A lower bound worked in full for triplet cyanocarbene (HCCN) with C1–H at 1.6 Å, (4e, 4o)

The model geometry, chosen for the triplet, is linear, with these bond lengths in Å: C1–C2 1.30; C2–N 1.21; C1–H 1.08. From there C1–H is set to 1.6 Å, the pieces moving rigidly. H is the Coulomb Hamiltonian of 4 electrons in the 4 natural orbitals of a ³A₂ CASSCF/def2-SVP solution, with 8 inner orbitals (6 a₁, 1 b₁, 1 b₂) kept full.

Orbitals (C2v labels; main atomic weights):
1 (a₁): σ(C1–H); H 1s 40%, C1 2p 32%
2 (b₁), 3 (b₂): π on C1; C1 2p 81%, N 2p 18%
4 (a₁): σ*(C1–H); H 1s 58%, C1 2s 25%

With E_pq = Σ_σ a†_pσ a_qσ, and leaving out the constant energy of the nuclei and inner orbitals, H = Σ h_pq E_pq + ½ Σ (pq|rs)(E_pq E_rs − δ_qr E_ps). The integrals below, rounded to whole millihartrees (mEh), define this finite model, whose lower bounds say nothing about the continuum. Those not related to them by permutation symmetry are zero.
h₁₁ = −1939, h₂₂ = −1591, h₃₃ = −1591, h₄₄ = −1511, h₁₄ = −241
(11|11) = 563, (22|22) = 478, (33|33) = 478, (44|44) = 560, (11|22) = 396, (11|33) = 396, (11|44) = 539, (22|33) = 436, (22|44) = 379, (33|44) = 379
(12|12) = 37, (13|13) = 37, (14|14) = 163, (23|23) = 21, (24|24) = 29, (34|34) = 29
(11|14) = 25, (12|24) = 31, (13|34) = 31, (14|22) = 116, (14|33) = 116, (14|44) = −19

Enclose its lowest triplet energy E by a trial state and a certificate short enough to check.

Energy bounds are rounded outwards (lower ones down, upper ones up), and floors on eigenvalues and the certificate's constant are rounded down. Gaps come from the printed energies.

The determinant Φ with occupations |2110⟩ and parallel open spins has E₀ = 2h₁₁ + h₂₂ + h₃₃ + (11|11) + 2(11|22) + 2(11|33) + (22|33) − (12|12) − (13|13) − (23|23) = −4572. These orthogonal functions have its spin:
E₄₁²Φ/2, with coupling to Φ (14|14) = 163, lies −2h₁₁ + 2h₄₄ − (11|11) + (44|44) − 2(11|22) − 2(11|33) + 2(22|44) + 2(33|44) + (12|12) + (13|13) − (24|24) − (34|34) = 801 above it
E₂₁E₄₂Φ, with squared norm 2 and coupling to Φ −h₁₄ − (11|14) + 2(12|24) + (13|34) − (14|22) − (14|33) = 77
E₄₃E₃₁Φ, with squared norm 2 and coupling to Φ h₁₄ + (11|14) + (13|34) + (14|22) + (14|33) = 47
On Φ and these, H − E₀ has the lower triangle [0; 163, 801; 77, −3, 696; 47, −121, −118, 664]. The coefficients 1, −0.21, −0.11, −0.11 give E ≤ −4572 − 52.5443/1.0925 ≤ −4620.09. Full CI, which is numerically exact, gives E ≤ −4620.118, so the correlation energy E₀ − E is 48.118 mEh.

On 4 electrons, H is a sum over pairs of K = (h + h′)/3 + v, where h and h′ act on the pair's two electrons and v is their repulsion. A triplet has on average 2 singlet and 4 triplet pairs. Each costs at least K's lowest eigenvalue for its spin (the D condition). The normalized pair 11 has 2×(−1939)/3 + 563 = −729.7, and 12 has (−1939 − 1591)/3 + 396 ± 37. Here are K's blocks, as rounded lower triangles, each with a floor on its eigenvalues that was proved by exact elimination.
Singlet 11, 14, 22, 33, 44: [−729.7; −78.3, −448.0; 37.0, 43.8, −582.7; 37.0, 43.8, 21.0, −582.7; 163.0, −140.5, 29.0, 29.0, −447.3] ≥ −810.1
Singlet 12, 24: [−743.7; 66.7, −626.0] ≥ −773.9
Singlet 13, 34: [−743.7; 66.7, −626.0] ≥ −773.9
Singlet 23: at least −603.7
Triplet 12, 24: [−817.7; −4.7, −684.0] ≥ −817.9
Triplet 13, 34: [−817.7; −4.7, −684.0] ≥ −817.9
Triplet 14: −774.0
Triplet 23: at least −645.7
So E ≥ −2×810.1 − 4×817.9 = −4891.8, a gap of 565% of the correlation energy.

Holes give the Q condition. The full shell has the Fock elements F₁₁ = −1939 + 563 + 2×396 − 37 + 2×396 − 37 + 2×539 − 163 = 1049, F₂₂ = −1591 + 478 + 2×396 − 37 + 2×436 − 21 + 2×379 − 29 = 1222, F₃₃ = −1591 + 478 + 2×396 − 37 + 2×436 − 21 + 2×379 − 29 = 1222, F₄₄ = −1511 + 560 + 2×539 − 163 + 2×379 − 29 + 2×379 − 29 = 1422 and F₁₄ = 167, and the energy tr(h + F) = −1717. Its 4 holes have −F for h and the same repulsion, and form 2 singlet and 4 triplet pairs.
Singlet 11, 14, 22, 33, 44: [−136.3; −43.4, −121.7; 37.0, 43.8, −336.7; 37.0, 43.8, 21.0, −336.7; 163.0, −105.6, 29.0, 29.0, −388.0] ≥ −490.4
Singlet 12, 24: [−324.0; 91.3, −473.3] ≥ −516.7
Singlet 13, 34: [−324.0; 91.3, −473.3] ≥ −516.7
Singlet 23: at least −357.7
Triplet 12, 24: [−398.0; −29.3, −531.3] ≥ −537.6
Triplet 13, 34: [−398.0; −29.3, −531.3] ≥ −537.6
Triplet 14: at least −447.7
Triplet 23: at least −399.7
So E ≥ −1717 − 2×516.7 − 4×537.6 = −4900.8, a gap of 583%.

Subtracting squares first does better. Let γ_pq = ⟨E_pq⟩ and Γ_pq,rs = Σ_στ ⟨a†_pσ a†_qτ a_sτ a_rσ⟩ = Γ_qp,sr = Γ_rs,pq in a real state, so that ⟨H⟩ = Σ h_pq γ_pq + ½ Σ (pr|qs) Γ_pq,rs. ‖B‖² is ⟨B†B⟩ summed over any spin components, P†_pq = a†_p↑a†_q↓ + a†_q↑a†_p↓ (one term if p = q), and σ_pq = a†_p σ a_q with Pauli's matrices.
s₁ = ‖P†₁₄ − 0.37P†₁₁ − 0.1P†₄₄‖² = 2.1469 − 1.1369γ₁₁ − 1.01γ₄₄ + 0.94γ₁₄ + 0.06845Γ₁₁,₁₁ + Γ₁₄,₁₄ + Γ₁₄,₄₁ + 0.005Γ₄₄,₄₄ − 0.74Γ₁₁,₁₄ + 0.037Γ₁₁,₄₄ − 0.2Γ₁₄,₄₄
s₂ = ‖σ₁₄ − 0.22σ₄₁ − 0.1σ₂₂ − 0.1σ₃₃‖² = 0.1452γ₁₁ + 0.03γ₂₂ + 0.03γ₃₃ + 3γ₄₄ − 2.0968Γ₁₄,₁₄ − 1.0484Γ₁₄,₄₁ − 0.03Γ₂₂,₂₂ − 0.02Γ₂₃,₂₃ − 0.04Γ₂₃,₃₂ − 0.03Γ₃₃,₃₃ + 1.32Γ₁₁,₄₄ + 0.312Γ₁₂,₂₄ + 0.156Γ₁₂,₄₂ + 0.312Γ₁₃,₃₄ + 0.156Γ₁₃,₄₃
s₃ = ‖P†₁₁ + 0.63P†₂₂ + 0.63P†₃₃ + 0.24P†₄₄‖² = 1.8514 − γ₁₁ − 0.3969γ₂₂ − 0.3969γ₃₃ − 0.0576γ₄₄ + 0.5Γ₁₁,₁₁ + 0.19845Γ₂₂,₂₂ + 0.19845Γ₃₃,₃₃ + 0.0288Γ₄₄,₄₄ + 0.63Γ₁₁,₂₂ + 0.63Γ₁₁,₃₃ + 0.24Γ₁₁,₄₄ + 0.3969Γ₂₂,₃₃ + 0.1512Γ₂₂,₄₄ + 0.1512Γ₃₃,₄₄
s₄ = ‖E₂₂ + E₃₃ − E₁₁ − 0.92E₄₄‖² = γ₁₁ + γ₂₂ + γ₃₃ + 0.8464γ₄₄ + Γ₁₁,₁₁ − 2Γ₁₂,₁₂ − 2Γ₁₃,₁₃ + 1.84Γ₁₄,₁₄ + Γ₂₂,₂₂ + 2Γ₂₃,₂₃ − 1.84Γ₂₄,₂₄ + Γ₃₃,₃₃ − 1.84Γ₃₄,₃₄ + 0.8464Γ₄₄,₄₄
s₅ = ‖E₁₃ + 0.68E₃₄ + 0.27E₄₃ + 0.18E₃₁‖² = 0.0324γ₁₁ + 1.0729γ₃₃ + 0.4624γ₄₄ + 0.2448γ₁₄ + 1.0324Γ₁₃,₃₁ + 0.5353Γ₃₄,₄₃ + 0.36Γ₁₁,₃₃ + 0.7848Γ₁₃,₃₄ + 1.4572Γ₁₄,₃₃ + 0.3672Γ₃₃,₄₄
s₆ = ‖E₁₂ + 0.68E₂₄ + 0.27E₄₂ + 0.18E₂₁‖² = 0.0324γ₁₁ + 1.0729γ₂₂ + 0.4624γ₄₄ + 0.2448γ₁₄ + 1.0324Γ₁₂,₂₁ + 0.5353Γ₂₄,₄₂ + 0.36Γ₁₁,₂₂ + 0.7848Γ₁₂,₂₄ + 1.4572Γ₁₄,₂₂ + 0.3672Γ₂₂,₄₄

In ⟨H⟩ − 146.5s₁ − 91.2s₂ − 34.4s₃ − 15.5s₄ − 36s₅ − 36s₆, these coefficients change:
constant: −2.1469×146.5 − 1.8514×34.4 ≥ −378.21
γ₁₁: −1939 + 1.1369×146.5 − 0.1452×91.2 + 34.4 − 15.5 − 0.0324×36 − 0.0324×36 ≈ −1769.12
γ₂₂: −1591 − 0.03×91.2 + 0.3969×34.4 − 15.5 − 1.0729×36 ≈ −1634.21
γ₃₃: −1591 − 0.03×91.2 + 0.3969×34.4 − 15.5 − 1.0729×36 ≈ −1634.21
γ₄₄: −1511 + 1.01×146.5 − 3×91.2 + 0.0576×34.4 − 0.8464×15.5 − 0.4624×36 − 0.4624×36 ≈ −1681.07
γ₁₄: −482 − 0.94×146.5 − 0.2448×36 − 0.2448×36 ≈ −637.34
Γ₁₁,₁₁: 281.5 − 0.06845×146.5 − 0.5×34.4 − 15.5 ≈ 238.77
Γ₁₂,₁₂: 396 + 2×15.5 = 427
Γ₁₂,₂₁: 37 − 1.0324×36 ≈ −0.17
Γ₁₃,₁₃: 396 + 2×15.5 = 427
Γ₁₃,₃₁: 37 − 1.0324×36 ≈ −0.17
Γ₁₄,₁₄: 539 − 146.5 + 2.0968×91.2 − 1.84×15.5 ≈ 555.21
Γ₁₄,₄₁: 163 − 146.5 + 1.0484×91.2 ≈ 112.11
Γ₂₂,₂₂: 239 + 0.03×91.2 − 0.19845×34.4 − 15.5 ≈ 219.41
Γ₂₃,₂₃: 436 + 0.02×91.2 − 2×15.5 ≈ 406.82
Γ₂₃,₃₂: 21 + 0.04×91.2 ≈ 24.65
Γ₂₄,₂₄: 379 + 1.84×15.5 = 407.52
Γ₂₄,₄₂: 29 − 0.5353×36 ≈ 9.73
Γ₃₃,₃₃: 239 + 0.03×91.2 − 0.19845×34.4 − 15.5 ≈ 219.41
Γ₃₄,₃₄: 379 + 1.84×15.5 = 407.52
Γ₃₄,₄₃: 29 − 0.5353×36 ≈ 9.73
Γ₄₄,₄₄: 280 − 0.005×146.5 − 0.0288×34.4 − 0.8464×15.5 ≈ 265.16
Γ₁₁,₁₄: 50 + 0.74×146.5 = 158.41
Γ₁₁,₂₂: 37 − 0.63×34.4 − 0.36×36 ≈ 2.37
Γ₁₁,₃₃: 37 − 0.63×34.4 − 0.36×36 ≈ 2.37
Γ₁₁,₄₄: 163 − 0.037×146.5 − 1.32×91.2 − 0.24×34.4 ≈ 28.94
Γ₁₂,₂₄: 62 − 0.312×91.2 − 0.7848×36 ≈ 5.29
Γ₁₂,₄₂: 232 − 0.156×91.2 ≈ 217.77
Γ₁₃,₃₄: 62 − 0.312×91.2 − 0.7848×36 ≈ 5.29
Γ₁₃,₄₃: 232 − 0.156×91.2 ≈ 217.77
Γ₁₄,₂₂: 62 − 1.4572×36 ≈ 9.54
Γ₁₄,₃₃: 62 − 1.4572×36 ≈ 9.54
Γ₁₄,₄₄: −38 + 0.2×146.5 = −8.7
Γ₂₂,₃₃: 21 − 0.3969×34.4 ≈ 7.35
Γ₂₂,₄₄: 29 − 0.1512×34.4 − 0.3672×36 ≈ 10.58
Γ₃₃,₄₄: 29 − 0.1512×34.4 − 0.3672×36 ≈ 10.58
Sharing each, unrounded, among its equal moments gives new integrals, and a new K.
Singlet 11, 14, 22, 33, 44: [−701.87; −38.21, −482.74; 2.37, 6.75, −650.65; 2.37, 6.75, 7.35, −650.65; 28.94, −156.37, 10.58, 10.58, −590.40] ≥ −708.94
Singlet 12, 24: [−707.61; 5.31, −687.84] ≥ −708.95
Singlet 13, 34: [−707.61; 5.31, −687.84] ≥ −708.95
Singlet 23: at least −658.00
Triplet 12, 24: [−707.28; −0.02, −707.30] ≥ −707.32
Triplet 13, 34: [−707.28; −0.02, −707.30] ≥ −707.32
Triplet 14: at least −706.97
Triplet 23: at least −707.30
So E ≥ −378.21 − 2×708.95 − 4×707.32 = −4625.39, a gap of 11%, and with the short trial state −4625.39 ≤ E ≤ −4620.09.

What each square buys, with the weights optimized afresh each time:
square | E ≥ with those up to it | E ≥ with all but it
s₁ | −4817.6 | −4785.7
s₂ | −4787.9 | −4666.4
s₃ | −4759.1 | −4637.9
s₄ | −4741.4 | −4675.8
s₅ | −4741.2 | −4741.2
s₆ | −4625.2 | −4741.2

A semidefinite program over all squares of aa, a†a† and a†a (DQG) certifies −4624.56 (a gap of 9.2%, in 0.02 s). Adding T1 and T2′, the sums of two squares of cubic operators whose three-electron terms cancel, gives −4620.119 (exact but for rounding).